Anharmonic zero-point energy of ClHgBr

In dimensionless normal coordinates q ∈ ℝ⁴, without rotational and Coriolis terms, model ClHgBr by H = Σωᵢ(pᵢ² + qᵢ²)/2 + V₃ + V₄ + 0.008Σqᵢ⁶, with pᵢ = −i∂ᵢ. In cm⁻¹, ω₁ = 367 (Hg–Cl stretch), ω₂ = 240 (Hg–Br stretch), ω₃ = 82 (bend) and ω₄ = 82 (bend), and

V₃ = −13q₁³ − 11q₁²q₂ + 4.2q₁q₂² + 11(q₁q₃² + q₁q₄²) − 7.9q₂³ + 3.3(q₂q₃² + q₂q₄²),
V₄ = 0.71q₁⁴ + 0.39q₁²q₂² − 2(q₁²q₃² + q₁²q₄²) + 0.31q₂⁴ − 0.44(q₂²q₃² + q₂²q₄²) + 0.14(q₃⁴ + q₄⁴) + 0.28q₃²q₄².

These are the leading terms, rounded, of a fit to B3LYP/def2-TZVPP gradients, and the sextic wall is added by hand. Bound the lowest eigenvalue E. All claims are about this model, not about experiment.

Bounds, including any figure marked "at least", are rounded outwards (lower ones down, upper ones up), and the threshold for t is rounded up. Widths and percentages come from the printed numbers.

The wall is needed. Without it, the potential along q = t(1, 0, 1, 0) is 224.5t² − 2t³ − 1.15t⁴, negative beyond t = 13.2, so a wave packet moved out there has arbitrarily low energy.

The harmonic ground state has energy 385.5, plus ¾(0.71 + 0.31 + 0.28) + ¼(0.39 − 4 − 0.88 + 0.28) = −0.0775 from V₄ and 0.06 from the wall. So E ≤ 385.4825. At second order, V₃'s mean slopes lower this by 6.4²/734 + 14.05²/480 = 0.46706, and its three-quantum states by 0.34381 (0.11512 from q₁³). The result, 384.67163, is no bound.

For polynomials Wᵢ(q), ‖(∂ᵢ + Wᵢ)ψ‖² ≥ 0 says that pᵢ² ≥ ∂ᵢWᵢ − Wᵢ². So E ≥ L if the potential plus Σωᵢ(∂ᵢWᵢ − Wᵢ²)/2 − L is a sum of squares. A semidefinite program finds W and Gram matrices of sizes 16, 8, 8 and 3, which are then made exact and checked. The slack is the distance from L to the best upper bound, 384.6702, relative to the 0.812 by which the harmonic state lies above that.

terms in Wᵢ | coefficients | L | slack | time
linear | 8 | 244.9 | 17200% | 100 ms
linear, and qᵢ², qᵢ³ | 14 | 358.8 | 3190% | 100 ms
any quadratic (without qᵢ³) | 22 | 331.7 | 6520% | 100 ms
cubic in qᵢ and one other mode | 42 | 384.601 | 8.5% | 100 ms
any cubic | 48 | 384.611 | 7.3% | 200 ms

Ritz's method gives E ≤ 385.017 with up to 2 quanta (15 states), 384.6709 with up to 4 quanta (70 states) and 384.6702 with up to 6 quanta (210 states). Up to 14 quanta change none of these digits.

The last certificate's largest terms are

W₁ ≈ 0.9986q₁ − 0.0354q₁² − 0.0231 − 0.0223q₁q₂ + 0.021q₃²
W₂ ≈ 1.0001q₂ − 0.0434 − 0.0329q₂² − 0.0118q₁² + 0.0103q₁q₂
W₃ ≈ 0.9962q₃ + 0.0404q₁q₃ + 0.019q₂q₃ − 0.0097q₁²q₃ − 0.001q₂²q₃
W₄ ≈ 0.9962q₄ + 0.0404q₁q₄ + 0.019q₂q₄ − 0.0097q₁²q₄ − 0.001q₂²q₄

To first order, −13q₁³ calls for 3·(−13)/1101 = −0.035 as the coefficient of q₁² in W₁; the optimum has −0.035. The dual program is a relaxation: it minimizes the energy over moments of q that obey just these inequalities. The next table gives the fall in L when one Wᵢ alone is kept linear, and uncertified moments for linear W / cubic W / the best Ritz state.

mode | loss | ⟨q⟩ | ⟨q²⟩ | ⟨q⁴⟩
1 (367) | 42 | −0.071 / 0.017 / 0.017 | 0.869 / 0.504 / 0.504 | 46.69 / 0.75 / 0.76
2 (240) | 14 | 0.030 / 0.059 / 0.059 | 0.623 / 0.506 / 0.506 | 28.59 / 0.76 / 0.77
3 (82) | 0.076 | 0 | 1.136 / 0.504 / 0.503 | 82.24 / 0.79 / 0.76
4 (82) | 0.076 | 0 | 1.136 / 0.504 / 0.503 | 82.24 / 0.79 / 0.76

Of the first row's slack, the second row (one-mode terms) removes 81%, and the fourth (those and pairs of modes) 99.950%. For this model of ClHgBr, 384.611 ≤ E ≤ 384.6702, a width of 0.015% of E. The harmonic value 385.5 is too high by at least 0.82, and the second-order one is too high by at least 0.0014. With the wall raised from 0.008, the same methods give [384.702, 384.794] (width 0.092) at 0.024 and [384.96, 385.22] (width 0.26) at 0.08.

Gaps and ratios use the printed bounds unless stated. Intermediate decimals and uncertified values are each rounded from full precision. The final lower bound is the row 'any cubic', and needs its whole certificate, not just the terms printed.